Heat-bath dynamics of sequences of 4 letters with forbidden neighbours

Each site of an infinite chain holds one of a, b, c, d. There may be no string ad, bb, cc or da. A configuration's weight has a factor 2 for each c. At rate 1 each site is redrawn given all the others. Bound the generator's gap Δ in equilibrium.

All bounds are rounded outwards (lower ones down, upper ones up). The percentage width comes from the printed bounds, as does the percentage after “at least”, which is rounded down.

Minus the generator is H = Σhᵢ, with projectors hᵢ = 1 − (conditional average over site i). In each context, with a dot for that site, the odds of a:b:c:d are
1:1:2:0 in a·a
1:0:2:0 in a·b b·a
1:1:0:0 in a·c c·a
0:1:2:0 in a·d d·a
1:0:2:1 in b·b
1:0:0:1 in b·c c·b
0:0:2:1 in b·d d·b
1:1:0:1 in c·c
0:1:0:1 in c·d d·c
0:1:2:1 in d·d
The moves connect all fillings of 2 or more sites, so only constants are invariant.

Path coupling gives Δ ≥ κ if a one-site difference between two copies always heals faster, by κ, than it spreads. The same update rule extends to forbidden configurations, so the copies may pass through those. The difference heals at rate 1, and spreads at the total variation by which it shifts a neighbour's law. When the site beyond is a, b, c, d, that is:
difference | either side | worst total
a/b | 1/4, 1/4, 1/2, 1/3 | 1
a/c | 1/2, 2/3, 1/3, 2/3 | 4/3
a/d | 1/4, 1/3, 1/2, 1/4 | 1
b/c | 2/3, 1/2, 1/3, 2/3 | 4/3
b/d | 1/3, 1/4, 1/2, 1/4 | 1
c/d | 2/3, 2/3, 1/3, 1/2 | 4/3
So κ = 1 − 4/3 = −1/3, which fails.

H² is H plus anticommutators, and only nearby ones can be negative. They obey {hᵢ,hⱼ} ≥ −c(hᵢ + hⱼ), with c the largest canonical correlation below 1 between the two sites, given the rest. The leading cases, one for each nonzero value:
context | joint weights | c²
a··a | [[1,1,2,0], [1,0,2,0], [2,2,0,0], [0,0,0,0]] | 144x² − 57x + 1 = 0, x = (19 + 3√33)/96
a··c | [[1,1,0,0], [1,0,0,1], [2,2,0,2], [0,0,0,0]] | (36x − 1)(6x − 1) = 0, x = 1/6
a··d | [[0,1,2,0], [0,0,2,1], [0,2,0,2], [0,0,0,0]] | (9x − 1)(9x − 4) = 0, x = 4/9
c··c | [[1,1,0,0], [1,0,0,1], [0,0,0,0], [0,1,0,1]] | 1/4
So c ≤ 2/3: H² ≥ (1 − 2c)H has coefficient −1/3 and fails.

The transfer matrix on a, b, c, d is [[1,1,2,0], [1,0,2,1], [1,1,0,1], [0,1,2,1]]. From (x + 1)(x − 1)(x² − 2x − 6) = 0 its top eigenvalue is 1 + √7, with left vector (1, 1, 1.646, 1) and right (1, 1, 0.8229, 1). Unrounded, these give P(aa) = 0.0630, P(ab) = 0.0630, P(ac) = 0.104, P(ba) = 0.0630, P(bc) = 0.104, P(bd) = 0.0630, P(ca) = 0.104, P(cb) = 0.104, P(cd) = 0.104, P(db) = 0.0630, P(dc) = 0.104, P(dd) = 0.0630, which add up to 1 before rounding.

Upper bounds. A test function Σₓe^(ikx)uₓ gives Δ ≤ f/S, its Dirichlet form over its variance, per site. Below, [w] is 1 where the string w occurs and 0 elsewhere. For u = [c] at k = π, f sums probability × rate × |change|² over one direction of each move that contributes: a(c→a)a 0.0346 × 1/4 × 1; a(c→a)b 0.0346 × 1/3 × 1; a(c→b)a 0.0346 × 1/4 × 1; a(c→b)d 0.0346 × 1/3 × 1; b(c→a)a 0.0346 × 1/3 × 1; b(c→a)b 0.0346 × 1/4 × 1; b(d→c)b 0.0173 × 1/2 × 1; b(d→c)d 0.0173 × 2/3 × 1; d(c→b)a 0.0346 × 1/3 × 1; d(c→b)d 0.0346 × 1/4 × 1; d(d→c)b 0.0173 × 2/3 × 1; d(d→c)d 0.0173 × 1/2 × 1. S is the Fourier sum of the covariances at all distances, and both come from unrounded values. The best few distinct bounds from each length of string, with k the best multiple of π/2 or π/3 for each u:
u | mean | covariance at distance 0, 1, … | k | S | f | Δ ≤
[b] | 0.230 | 0.177, −0.0527, 0.0164 | π | 0.332 | 0.137 | 0.413
[c] | 0.311 | 0.214, −0.0967, 0.0437 | π | 0.567 | 0.121 | 0.214
[a] − [c] | −0.0814 | 0.534, −0.151, 0.0891 | π | 1.141 | 0.3386 | 0.297
[b] − [c] | −0.0814 | 0.534, −0.214, 0.0891 | π | 1.277 | 0.3386 | 0.266
[ab] | 0.0630 | 0.0590, −0.00397, 0.000771 | π | 0.0684 | 0.0774 | 1.14
[ac] | 0.104 | 0.0929, −0.0107, 0.00485 | π | 0.1321 | 0.09995 | 0.757
Optimizing u on 2, 3, 4, 5 sites (8, 24, 72, 216 parameters, 0.2 s) gives Δ ≤ 0.214, 0.19141, 0.19100, 0.19097 at k = π.

Lower bounds. Let εₘ be the least nonzero level of m consecutive terms with the worst fixed boundary. Terms more than 1 apart commute, so their products are ≥ 0, and ‖h‖ ≤ 1. Squaring the block and adding its translates, as Knabe did, then gives Δ ≥ (mεₘ − 1)/(m − 1). Gosset and Mozgunov's weights j(m + 1 − j) on the terms give (35/32)(ε₅ − 1/7) at m = 5. A semidefinite program also finds a γ for which H² − γH splits into positive m-term pieces and positive distant products, so Δ ≥ γ.
m | largest matrix | εₘ ≥ | that boundary | Knabe | Gosset–Mozgunov | unknowns in the program | γ | seconds
2 | 7 | 1/3 | a…d | none | none | 24 | fails (≈ −0.33) | 0.03
3 | 21 | 0.2958 | a…b | none | none | 312 | 0.139 | 0.2
4 | 61 | 0.2627 | a…d | 0.0169 | 0.0746 | 3120 | 0.19062 | 7
5 | 183 | 0.2465 | a…b | 0.0581 | 0.113 | – | not run | 0.3

So 0.19062 ≤ Δ ≤ 0.19097, a width of 0.18% of the upper bound. The level ε₅ exceeds Δ by at least 29%.